BeHe₂⁷⁺ as an isosceles triangle with an apex of 90°, lowest π state: a two-sided bound from Temple's inequality, with the next level bounded by Sturmians

An electron moves around these fixed nuclei, with positions (x, y, z) in bohr:
  1: charge 4 at (−0.34, 0, 0)
  2: charge 2 at (1.36, 1.7, 0)
  3: charge 2 at (1.36, −1.7, 0)
E is the lowest level that is odd in z. In atomic units, without the constant repulsion between the nuclei, H = −∇²/2 + V, where V is the sum over the nuclei of −(charge)/(distance from the nucleus). The lowest such state is χ = z times a positive function, as it has no nodes beyond those that its symmetry forces. Since ∇²χ = 0, ∇²(χf) = χΔf, where Δf = ∇²f + 2∇χ·∇f/χ.
A variational calculation with many Gaussians gives E ≈ −3.6068 (computed). It guides the search, but the proof does not rely on it. The task is to bound E from both sides, without a basis set. Proved bounds are rounded outwards at each step, and the window comes from the printed bounds.

Let E₁ be the next level among states that are odd in z and even in y, as the lowest one is. On these states (H − E)(H − E₁) ≥ 0, as no level lies between. For a trial state with mean ⟨H⟩ < E₁ and variance σ² = ⟨H²⟩ − ⟨H⟩², that gives
  ⟨H⟩ − σ²/(E₁ − ⟨H⟩) ≤ E ≤ ⟨H⟩ (Temple's inequality).
E₁ may be replaced by a proved lower bound that is still above ⟨H⟩, but not by a variational estimate, which is too high. So first bound E₁ from below.

Let T = (k² − ∇²)/2. By the Birman–Schwinger principle, H has as many levels below −k²/2 as −kT⁻¹V has eigenvalues above k. For one nucleus of charge Z, that operator's eigenvalues are Z/n, and its eigenfunctions are the Sturmians of shell n, which are hydrogen-like orbitals that all have the exponent k. Keep the shells n ≤ N on each nucleus, and raise its other eigenvalues to Z/(N + 1). In the inner product ⟨f|T|g⟩, that gives
  −kT⁻¹V ≤ C + F,
where the number C is the sum of Z/(N + 1) over the nuclei, and F is the sum of Z(1/n − 1/(N + 1)) times the projection on each shell that is kept. F has finite rank, so its eigenvalues are those of a small matrix of the Sturmians' overlaps. These are polynomials times exponentials, such as (1 + kR) exp(−kR) for two 1s Sturmians a distance R apart. If C plus F's second largest eigenvalue on these states is at most k, then E₁ ≥ −k²/2. Each step tries one more shell on each group of nuclei, up to N = 3, and keeps the best if it gains enough. Here are the smallest such k, rounded up, as shells are added, where N is listed for the groups of nuclei {1} and {2, 3}:
  N | size of the matrix | C | k | F's two largest eigenvalues | −k²/2, rounded down
  2, 2 | 2 | 2.667 | 3.01 | 0.667, 0.333 | −4.54
  3, 2 | 4 | 2.333 | 2.72 | 1.001, 0.383 | −3.70 (kept)
  2, 3 | 5 | 2.333 | 2.84 | 0.674, 0.499 | −4.04
  3, 3 | 7 | 2.000 | 2.54 | 1.015, 0.535 | −3.23 (kept)
At k = 2.54, the condition was verified in interval arithmetic, which proves E₁ ≥ −3.23.

Terms that are alike share a coefficient, and are written as sums:
  Σ is over all the nuclei
  Σ_A is over nucleus 1
  Σ_B is over nuclei 2 and 3
  Σ_K is over the pairs (1, 2) and (1, 3), 2.4 apart
  Σ_L is over the pair (2, 3), 3.4 apart
  Σ_T is over the triple (1, 2, 3)
Inside a sum, a, b and d are the electron's distances from the first, second and third nucleus. So |∇a| = 1 and Δa = 4/a, and c = ∇a·∇b is the cosine of the angle between the directions to the two nuclei. Also r² = x² + y² + z².

Now take ψ = χP, with P a combination of Slater-like functions, so that Hψ = χ(VP − ΔP/2). The variance is the mean square of Hψ/ψ − ⟨H⟩, the deviation of the local energy. The tables of regions show where that is large, but do not steer the search. Each round scans a fixed list of functions, with exponents and constants sized from the variational calculation, skipping any that are nearly combinations of those in use. Of the candidates that do not raise ⟨H⟩ too far, it keeps the one that gives the least σ². The others shown are sampled afterwards, favouring a low σ² or ⟨H⟩ but leaving out near-ties with the one kept. These rounds are only computed, and the last state is then treated rigorously.

Using the computed E, draw an exponent at random near 0.9√(−2E), and round it. Start with equal orbitals on all the nuclei, P = Σ(exp(−2.4a)).
Then ⟨H⟩ ≈ −2.56 and σ² ≈ 3.2. As ⟨H⟩ is above −3.23, this gives no lower bound yet.

Round 1. The variance comes from these regions:
  region | probability | share of σ² | mean deviation there
  within 0.5 of nucleus 1 | 3% | 1% | 0.1
  within 0.5 of nucleus 2 or 3 | 6% | 58% | 5
  in between | 87% | 39% | −0.3
  over 2 from every nucleus | 4% | 2% | −1.1
Some of the candidates have these Laplacians:
  f = Σ_L(b² exp(−2.4a) + a² exp(−2.4b)), Δf = Σ_L((10 − 9.6b²/a + 5.76b² − 9.6bc) exp(−2.4a) + (10 − 9.6a²/b + 5.76a² − 9.6ac) exp(−2.4b)).
  f = y² exp(−4√(1 + r²)), Δf = (2 + 16r²y²/(1 + r²) + 4r²y²/((1 + r²)√(1 + r²)) − 36y²/√(1 + r²)) exp(−4√(1 + r²)).
  f = Σ_K(exp(−1.92a − 0.48b)), Δf = Σ_K((−7.68/a − 1.92/b + 0.2304(17 + 8c)) exp(−1.92a − 0.48b)).
  f = Σ_K(a exp(−2.4b)), Δf = Σ_K((4/a − 9.6a/b + 5.76a − 4.8c) exp(−2.4b)).
With the coefficients that minimize σ² for each of the 90 candidates, the results include:
  function | its coefficient | ⟨H⟩ | σ²
  Σ_L(b² exp(−2.4a) + a² exp(−2.4b)) | −0.073 | −3.2652 | 1.46
  y² exp(−4√(1 + r²)) | 50 | −2.7509 | 2.73
  Σ_K(exp(−1.92a − 0.48b)) | 61 | −3.6032 | 0.0169
  Σ_K(a exp(−2.4b)) | −0.38 | −3.4093 | 0.885
  Σ_T((a + b + d) exp(−0.8a − 0.8b − 0.8d)) | 16 | −3.1943 | 0.342
Keep Σ_K(exp(−1.92a − 0.48b)). Rounded, P = Σ(exp(−2.4a)) + 60 Σ_K(exp(−1.92a − 0.48b)).
Then ⟨H⟩ ≈ −3.603 and σ² ≈ 0.017. Temple's correction is about 0.017/0.37 ≈ 0.046.

Round 2. The variance comes from these regions:
  region | probability | share of σ² | mean deviation there
  within 0.5 of nucleus 1 | 6% | 22% | −0.10
  within 0.5 of nucleus 2 or 3 | under 0.5% | 3% | 0.8
  in between | 89% | 73% | 0.01
  over 2 from every nucleus | 5% | 2% | within ±0.005
Some of the candidates have these Laplacians:
  f = Σ_K(b² exp(−2.4a)), Δf = Σ_K((10 − 9.6b²/a + 5.76b² − 9.6bc) exp(−2.4a)).
  f = Σ_K((b² − a²) exp(−4b)), Δf = Σ_K((16a²/b − 32b − 16a² + 16ac + 16b²) exp(−4b)).
  f = Σ_L((a − b) exp(−2.4a) + (b − a) exp(−2.4b)), Δf = Σ_L((4/a − 4/b − 14.4 + 9.6b/a + 5.76a − 5.76b + 4.8c) exp(−2.4a) + (−4/a + 4/b − 14.4 + 9.6a/b − 5.76a + 5.76b + 4.8c) exp(−2.4b)).
  f = Σ_L(exp(−2a − 2b)), Δf = Σ_L((−8/a − 8/b + 8 + 8c) exp(−2a − 2b)).
  f = exp(−4√(1 + r²)), Δf = (16r²/(1 + r²) + 4r²/((1 + r²)√(1 + r²)) − 20/√(1 + r²)) exp(−4√(1 + r²)).
With the coefficients that minimize σ² for each of the 89 candidates, the results include:
  function | its coefficient | ⟨H⟩ | σ²
  Σ_L(exp(−2.4b)/(3 + a) + exp(−2.4a)/(3 + b)) | −5.3 | −3.6029 | 0.0148
  Σ_K(b² exp(−2.4a)) | 0.68 | −3.6031 | 0.00744
  Σ_K((b² − a²) exp(−4b)) | 0.12 | −3.6036 | 0.0149
  Σ_L((a − b) exp(−2.4a) + (b − a) exp(−2.4b)) | 0.26 | −3.6047 | 0.0106
  Σ_L(exp(−2a − 2b)) | 270 | −3.6037 | 0.0156
  Σ_L(b² exp(−2.4a) + a² exp(−2.4b)) | −0.056 | −3.6035 | 0.0148
  exp(−4√(1 + r²)) | −110 | −3.6046 | 0.00959
Keep Σ_K(b² exp(−2.4a)). Rounded, P = Σ(exp(−2.4a)) + 70 Σ_K(exp(−1.92a − 0.48b)) + 0.7 Σ_K(b² exp(−2.4a)).
Then ⟨H⟩ ≈ −3.603 and σ² ≈ 0.0075. Temple's correction is about 0.0075/0.37 ≈ 0.020.

Round 3. The variance comes from these regions:
  region | probability | share of σ² | mean deviation there
  within 0.5 of nucleus 1 | 6% | 4% | within ±0.005
  within 0.5 of nucleus 2 or 3 | under 0.5% | 3% | 0.4
  in between | 89% | 78% | within ±0.005
  over 2 from every nucleus | 5% | 15% | 0.07
Some of the candidates have these Laplacians:
  f = Σ_K(ab exp(−1.2a − 1.2b)), Δf = Σ_K((4a/b + 4b/a − 2.4a(3 + c) − 2.4b(3 + c) + 2c + 2.88ab(1 + c)) exp(−1.2a − 1.2b)).
  f = x exp(−2.4√(1 + r²))/(1 + r²), Δf = (−16.8x/((1 + r²)√(1 + r²)) − 14x/(1 + r²)² + 5.76r²x/(1 + r²)² + 12r²x/((1 + r²)²√(1 + r²)) + 8r²x/(1 + r²)³) exp(−2.4√(1 + r²)).
  f = Σ_L(ab exp(−2a − 2b)), Δf = Σ_L((4a/b + 4b/a − 12a − 12b + 2c + 8ab − 4ac − 4bc + 8abc) exp(−2a − 2b)).
  f = Σ_L(exp(−1.2a − 1.2b)), Δf = Σ_L((−4.8/a − 4.8/b + 2.88(1 + c)) exp(−1.2a − 1.2b)).
With the coefficients that minimize σ² for each of the 88 candidates, the results include:
  function | its coefficient | ⟨H⟩ | σ²
  Σ_K(ab exp(−1.2a − 1.2b)) | 0.78 | −3.6036 | 0.00707
  x exp(−2.4√(1 + r²))/(1 + r²) | no gain (meaning under about 1%)
  Σ_L(ab exp(−2a − 2b)) | 140 | −3.6051 | 0.00481
  Σ_L(exp(−1.2a − 1.2b)) | 41 | −3.6052 | 0.00461
  Σ_T(exp(−0.8a − 0.8b − 0.8d)) | 38 | −3.6052 | 0.00438
Keep Σ_T(exp(−0.8a − 0.8b − 0.8d)). Rounded, P = Σ(exp(−2.4a)) + 70 Σ_K(exp(−1.92a − 0.48b)) + 0.8 Σ_K(b² exp(−2.4a)) + 40 Σ_T(exp(−0.8a − 0.8b − 0.8d)).
Then ⟨H⟩ ≈ −3.605 and σ² ≈ 0.0044. Temple's correction is about 0.0044/0.38 ≈ 0.012.

Round 4. The variance comes from these regions:
  region | probability | share of σ² | mean deviation there
  within 0.5 of nucleus 1 | 5% | 12% | −0.08
  within 0.5 of nucleus 2 or 3 | under 0.5% | 3% | 0.3
  in between | 89% | 61% | within ±0.005
  over 2 from every nucleus | 6% | 24% | 0.10
Some of the candidates have these Laplacians:
  f = Σ_B(a exp(−2.4a)), Δf = Σ_B((4/a − 14.4 + 5.76a) exp(−2.4a)).
  f = Σ_K(b exp(−2.4a)), Δf = Σ_K((4/b − 9.6b/a + 5.76b − 4.8c) exp(−2.4a)).
  f = Σ_K((a − b) exp(−2.4a)), Δf = Σ_K((4/a − 4/b − 14.4 + 9.6b/a + 5.76a − 5.76b + 4.8c) exp(−2.4a)).
  f = Σ_B(exp(−6a)), Δf = Σ_B((36 − 24/a) exp(−6a)).
  f = Σ_A(exp(−2.4a)), Δf = Σ_A((5.76 − 9.6/a) exp(−2.4a)).
  f = Σ_K(exp(−1.2a − 1.2b)), Δf = Σ_K((−4.8/a − 4.8/b + 2.88(1 + c)) exp(−1.2a − 1.2b)).
With the coefficients that minimize σ² for each of the 87 candidates, the results include:
  function | its coefficient | ⟨H⟩ | σ²
  Σ_B(a exp(−2.4a)) | 0.43 | −3.60517 | 0.00427
  Σ_K(b exp(−2.4a)) | 4.5 | −3.60629 | 0.00196
  Σ_K((a − b) exp(−2.4a)) | −1.2 | −3.60598 | 0.00296
  Σ_B(exp(−6a)) | −0.39 | −3.60523 | 0.00419
  Σ_A(exp(−2.4a)) | 10 | −3.60600 | 0.00285
  Σ_K(exp(−1.2a − 1.2b)) | −2.2 | −3.60522 | 0.00433
Keep Σ_K(b exp(−2.4a)). Rounded, P = Σ(exp(−2.4a)) + 80 Σ_K(exp(−1.92a − 0.48b)) − 0.26 Σ_K(b² exp(−2.4a)) + 70 Σ_T(exp(−0.8a − 0.8b − 0.8d)) + 4.5 Σ_K(b exp(−2.4a)).
Then ⟨H⟩ ≈ −3.6063 and σ² ≈ 0.0020. Temple's correction is about 0.0020/0.38 ≈ 0.0053.

Round 5. The variance comes from these regions:
  region | probability | share of σ² | mean deviation there
  within 0.5 of nucleus 1 | 5% | 16% | 0.03
  within 0.5 of nucleus 2 or 3 | under 0.5% | 2% | 0.06
  in between | 89% | 65% | −0.006
  over 2 from every nucleus | 6% | 17% | 0.06
Some of the candidates have these Laplacians:
  f = Σ_K(exp(−0.48a − 1.92b)), Δf = Σ_K((−1.92/a − 7.68/b + 0.2304(17 + 8c)) exp(−0.48a − 1.92b)).
  f = Σ_L(ab exp(−1.2a − 1.2b)), Δf = Σ_L((4a/b + 4b/a − 2.4a(3 + c) − 2.4b(3 + c) + 2c + 2.88ab(1 + c)) exp(−1.2a − 1.2b)).
  f = Σ_A(exp(−2.4a)/(3 + a)), Δf = Σ_A((−9.6/(a(3 + a)) + 5.76/(3 + a) − 4/(a(3 + a)²) + 4.8/(3 + a)² + 2/(3 + a)³) exp(−2.4a)).
  f = Σ_K(exp(−2.4a)/(3 + b)), Δf = Σ_K((−9.6/(a(3 + b)) + 5.76/(3 + b) − 4/(b(3 + b)²) + 4.8c/(3 + b)² + 2/(3 + b)³) exp(−2.4a)).
  f = Σ_B(a exp(−4a)), Δf = Σ_B((4/a − 24 + 16a) exp(−4a)).
With the coefficients that minimize σ² for each of the 84 candidates, the results include:
  function | its coefficient | ⟨H⟩ | σ²
  Σ_K(exp(−0.48a − 1.92b)) | −9.8 | −3.60639 | 0.00158
  Σ_L(ab exp(−1.2a − 1.2b)) | −1.7 | −3.60634 | 0.00186
  Σ_A(exp(−2.4a)/(3 + a)) | −38 | −3.60645 | 0.00101
  Σ_K(exp(−2.4a)/(3 + b)) | −56 | −3.60648 | 8.80×10⁻⁴
  Σ_B(a exp(−4a)) | 1.4 | −3.60631 | 0.00190
Keep Σ_K(exp(−2.4a)/(3 + b)). Rounded, P = Σ(exp(−2.4a)) + 80 Σ_K(exp(−1.92a − 0.48b)) − 1.9 Σ_K(b² exp(−2.4a)) + 60 Σ_T(exp(−0.8a − 0.8b − 0.8d)) + 12 Σ_K(b exp(−2.4a)) − 56 Σ_K(exp(−2.4a)/(3 + b)).
Then ⟨H⟩ ≈ −3.6065 and σ² ≈ 8.9×10⁻⁴. Temple's correction is about 8.9×10⁻⁴/0.38 ≈ 0.0023.
One more round finds a smaller σ², but it is below the search's preset floor on σ², so that state is not kept, and the search stops.

For the last state kept, integration with interval arithmetic on boxes, with separate bounds at the nuclei and far away, gives −3.60668 ≤ ⟨H⟩ ≤ −3.60627 and σ² ≤ 9.02×10⁻⁴. Temple's correction is at most 9.02×10⁻⁴/0.376 ≤ 0.00240, which proves −3.60908 ≤ E ≤ −3.60627, a window of 0.0028.